Casimir bounds for spins 3/2 on a heptagonal prism

All 14 sites have spin s = 3/2. H = Σ J Sᵢ·Sⱼ over 21 bonds:
J = 2 on 1–2, 1–7, 2–3, 3–4, 4–5, 5–6, 6–7, 8–9, 8–14, 9–10, 10–11, 11–12, 12–13, 13–14
J = 1 on 1–8, 2–9, 3–10, 4–11, 5–12, 6–13, 7–14
Bound E₀, the lowest of its 2.7×10⁸ energies, by splitting H into solvable pieces.

Bounds, including those in the coupled state's steps, are rounded outwards (lower ones down, upper ones up). Gaps, the slack and its shares come from the printed numbers.

If H is a sum of pieces, E₀ is at least the sum of their lowest eigenvalues. S(A) sums the spins on the sites A, so S(A)² = Σ s(s+1) + 2Σ Sᵢ·Sⱼ. Two such spins of sizes a and b, coupled to c (written a ⊗ b → c), have S(A)·S(B) = [c(c+1) − a(a+1) − b(b+1)]/2. Images are under the 28 symmetries generated by (2 7)(3 6)(4 5)(9 14)(10 13)(11 12), (1 2 3 4 5 6 7)(8 9 10 11 12 13 14) and (1 8)(2 9)(3 10)(4 11)(5 12)(6 13)(7 14).

Minimizing each bond, E₀ ≥ −14×2×(3/2)×(3/2 + 1) − 7×(3/2)×(3/2 + 1) = −131.25. That would need S₁·S(2,7,8) = −3×3.75 = −11.25, below its minimum −8.25.

A star is a site with some of its neighbours. A linear program shares the couplings among stars:
  0.5 S₁·S(2,7,8) ≥ −0.5×(3/2)×(9/2 + 1) = −4.125 [14 images]
  0.5 S₁·S(2,7) ≥ −0.5×(3/2)×(3 + 1) = −3 [14 images]
Pairs in several pieces get their full J: 4×0.5 = 2 on 1–2; 2×0.5 = 1 on 1–8 (and pairs equivalent by symmetry). So E₀ ≥ −14×4.125 − 14×3 = −99.75. Bicliques such as S(1,9)·S(2,8) gain nothing.

Any state's mean energy bounds E₀ from above. A collinear state with 2, 4, 6, 7, 8, 10, 12 down frustrates 6–7, 13–14 and gives −12×4.5 − 7×2.25 + 2×4.5 = −60.75. In a coupled state Sᵢ acts as gᵢS(A) (projection theorem), with g = 1 at first. Joining A to B adds the energy K times the product S(A)·S(B), where K = Σ J gᵢgⱼ over the bonds between them:
  Align S(1,9) to 3: g = 1/2.
  Align S(2,10) to 3: g = 1/2.
  Align S(3,11) to 3: g = 1/2.
  Align S(4,12) to 3: g = 1/2.
  Align S(5,13) to 3: g = 1/2.
  Align S(7,8) to 3: g = 1/2.
  S(5,13) with S₆, 3 ⊗ 3/2 → 3/2: product (3.75 − 12 − 3.75)/2 = −6, K = 2×(1/2) + 1×(1/2) = 1.5, energy −9; g scales by (12 − 6)/3.75 = 8/5 and −3/5.
  S(4,12) with S(5,6,13), 3 ⊗ 3/2 → 3/2: product (3.75 − 12 − 3.75)/2 = −6, K = 2×2×(1/2)×(4/5) + 1×(1/2)×(4/5) = 2, energy −12; g scales by (12 − 6)/3.75 = 8/5 and −3/5.
  S(3,11) with S(4,5,6,12,13), 3 ⊗ 3/2 → 3/2: product (3.75 − 12 − 3.75)/2 = −6, K = 2×2×(1/2)×(4/5) + 1×(1/2)×(4/5) = 2, energy −12; g scales by (12 − 6)/3.75 = 8/5 and −3/5.
  S(7,8) with S₁₄, 3 ⊗ 3/2 → 3/2: product (3.75 − 12 − 3.75)/2 = −6, K = 1×(1/2) + 2×(1/2) = 1.5, energy −9; g scales by (12 − 6)/3.75 = 8/5 and −3/5.
  S(2,10) with S(3,4,5,6,11,12,13), 3 ⊗ 3/2 → 3/2: product (3.75 − 12 − 3.75)/2 = −6, K = 2×2×(1/2)×(4/5) + 1×(1/2)×(4/5) = 2, energy −12; g scales by (12 − 6)/3.75 = 8/5 and −3/5.
  S(1,9) with S(7,8,14), 3 ⊗ 3/2 → 3/2: product (3.75 − 12 − 3.75)/2 = −6, K = 2×2×(1/2)×(4/5) + 1×(1/2)×(4/5) = 2, energy −12; g scales by (12 − 6)/3.75 = 8/5 and −3/5.
  S(1,7,8,9,14) with S(2…6,10,11,12,13), 3/2 ⊗ 3/2 → 0: product (0 − 3.75 − 3.75)/2 = −3.75, K = 2×2×(4/5)×(4/5) + 2×(−12/25)×(81/625) + 1×(4/5)×(4/5) + 2×(−108/625)×(9/25) > 2.9511, energy < −11.066.
So E₀ ≤ −2×9 − 4×12 − 11.066 = −77.066, with S = 0.

method | certified E₀ | relative gap to −88.019
21 bonds | ≥ −131.250 | 49%
+ 56 stars | ≥ −99.750 | 13%
+ 7 bicliques | ≥ −99.750 | 13%
+ mixtures of S(A)², S(B)², S(A)·S(B) on pairs, ≤ 6 connected sites, stars or bicliques (<0.1 s) | ≥ −99.750 | 13%
SDP, ⟨O†O⟩ ≥ 0 for O linear in the spins (7 moments, <0.1 s) | ≥ −120.852 | 37%
SDP, O quadratic (194 moments, 0.2 s) | ≥ −89.578 | 1.8%
collinear | ≤ −60.750 | 31%
coupled | ≤ −77.066 | 12%
matrix-product state (80 multiplets kept, S = 0, 2 s) | ≤ −88.019 | 0

Uncertified ⟨Sᵢ·Sⱼ⟩, averaged over images, in the matrix-product state (coupled state in brackets): −2.55 (−2.11) on 1–2, −2.39 (−2.57) on 1–8. The last split's slack, −88.019 + 99.75 = 11.731, divides among its pieces by how far their means in that state (from unrounded correlations) exceed their minima:
piece | mean | minimum | share with images
0.5 S₁·S(2,7) | −2.546 | −3 | 54%
0.5 S₁·S(2,7,8) | −3.74 | −4.125 | 46%